Bose–Bose mixture on the zigzag chain at filling 1/2 + 1/2

Each site of the infinite zigzag chain (short bonds join i to i + 1, and long bonds i to i + 2) holds any number of bosons a and b, with n = n_a + n_b. A site has 2 short bonds and 2 long bonds.
H = −Σ_short K_ij − ¼ Σ_long K_ij + Σ u_i, with K_ij = a_i†a_j + b_i†b_j + h.c. and u = 2n_a(n_a − 1) + 4n_b(n_b − 1) − n_a n_b.
Bound e, the lowest energy per site at mean density ⟨n_a⟩ = 1/2 and ⟨n_b⟩ = 1/2.

Bounds and percentage ranges are rounded outwards (lower ends down, upper ends up). Gaps and other percentages come from the printed numbers.

Anderson's bound writes H as a sum of overlapping cluster Hamiltonians h, each at least its lowest level. A chemical potential handles the density: replacing u by v = u + 1.4n_a + 0.9n_b shifts e by 1.15. Each h conserves N = Σ n, so small N can be diagonalized (levels at or near the minimum are rounded down, to certified floors). For the tail of large N, h is bounded by a sum of one-site floors, since ±K_ij ≤ n_i + n_j, and minimizing over the composition gives u ≥ (31/28)n² − 2n_a − 4n_b. Of the coefficients of n_a and n_b, the lower is used for n.
A short bond has h = −K₁₂ + 0.4(v₁ + v₂). On |a, b⟩, |ab, 0⟩ (symmetrized) it is [0.92, −2; −2, 0.52]. For N = 0…5 the lowest levels, with their (N_a, N_b), are 0, −0.64 (0, 1), −1.29 (1, 1), −1.284 (2, 1), −1.281 (2, 2), −0.692 (3, 2), and none is below 0.663 from there to N = 9. For whole n the floor is (31/70)n² − 2.24n ≥ 2n − 709/70 on each end, so h ≥ 2N − 709/35, which is at least −0.2572 from N = 10 on.
A long bond has 1/4 times the h of a short bond.
So e ≥ −1.15 − 1.29 − 0.3225 ≥ −2.763.

Trial states bound e from above. The best Gutzwiller product of one-site states that was found has probabilities P(0), P(1), … ≈ 0.308, 0.423, 0.232, 0.035, 0.002, <0.001, … with |⟨a⟩| = 0.67 and |⟨b⟩| = 0.63. From its unrounded amplitudes, on-site energy 0.0783 and hopping −2.113 give e ≤ −2.034. Products of clusters of 2 sites, holding 1/2 of the short bonds, give −2.074. Matrix-product states of bond dimension 2, 4 and 8 give −2.121, −2.175 and −2.189.

In the table, a cluster's bonds first have equal weights within a class, each with its share of its ends. Then each u, n_a, n_b and bond gets its own weight. The chemical potential is optimized for every entry. Sectors up to the listed N are certified one by one, on symmetric states, which hold the lowest level by Perron–Frobenius. Gaps from the reweighted bounds to −2.189 are relative to T = 2.18, the size of the hopping energy in the matrix-product state.
clusters | sites | N ≤ | states in the largest sector | e ≥ (equal) | e ≥ (reweighted) | gap | seconds
bonds | 2, 2 | 18 | 50 | −2.763 | −2.763 | 26% | 1
pairs of adjacent bonds of one class | 3, 3 | 16 | 1025 | −2.415 | −2.413 | 10% | 8
triangles | 3 | 16 | 1025 | −2.399 | −2.399 | 9.6% | 4

For the triangles, leaving the weights of n or of u unoptimized gives −2.399 or −2.399. With all weights free, also making equivalent sites agree on every P(n) up to n = 4 gives −2.398. At the reweighted optimum (−2.399) the 3-site cluster has N = 2 and 4 with weights 0.50 and 0.50, and P(n) ≈ 0.319, 0.394, 0.258, 0.028, 0.001, <0.001, … on a site of degree 2, against 0.301, 0.429, 0.241, 0.028, 0.001, <0.001, … in the matrix-product state. Thus −2.398 ≤ e ≤ −2.189, and the Gutzwiller bound is too high by 7.1% to 17% of T.

With the hopping scaled by s, using reweighted bonds:
s | e ≥ | Gutzwiller e ≤
1/4 | −0.924 | −0.647
1/2 | −1.525 | −1.048
3/4 | −2.142 | −1.521
5/4 | −3.385 | −2.574
3/2 | −4.009 | −3.132
2 | −5.257 | −4.282
As e is concave in s, the true hopping energy at s = 1 is at least (−5.257 + 2.189)/1 = −3.068 and at most (−2.189 + 0.924)/0.75 < −1.686.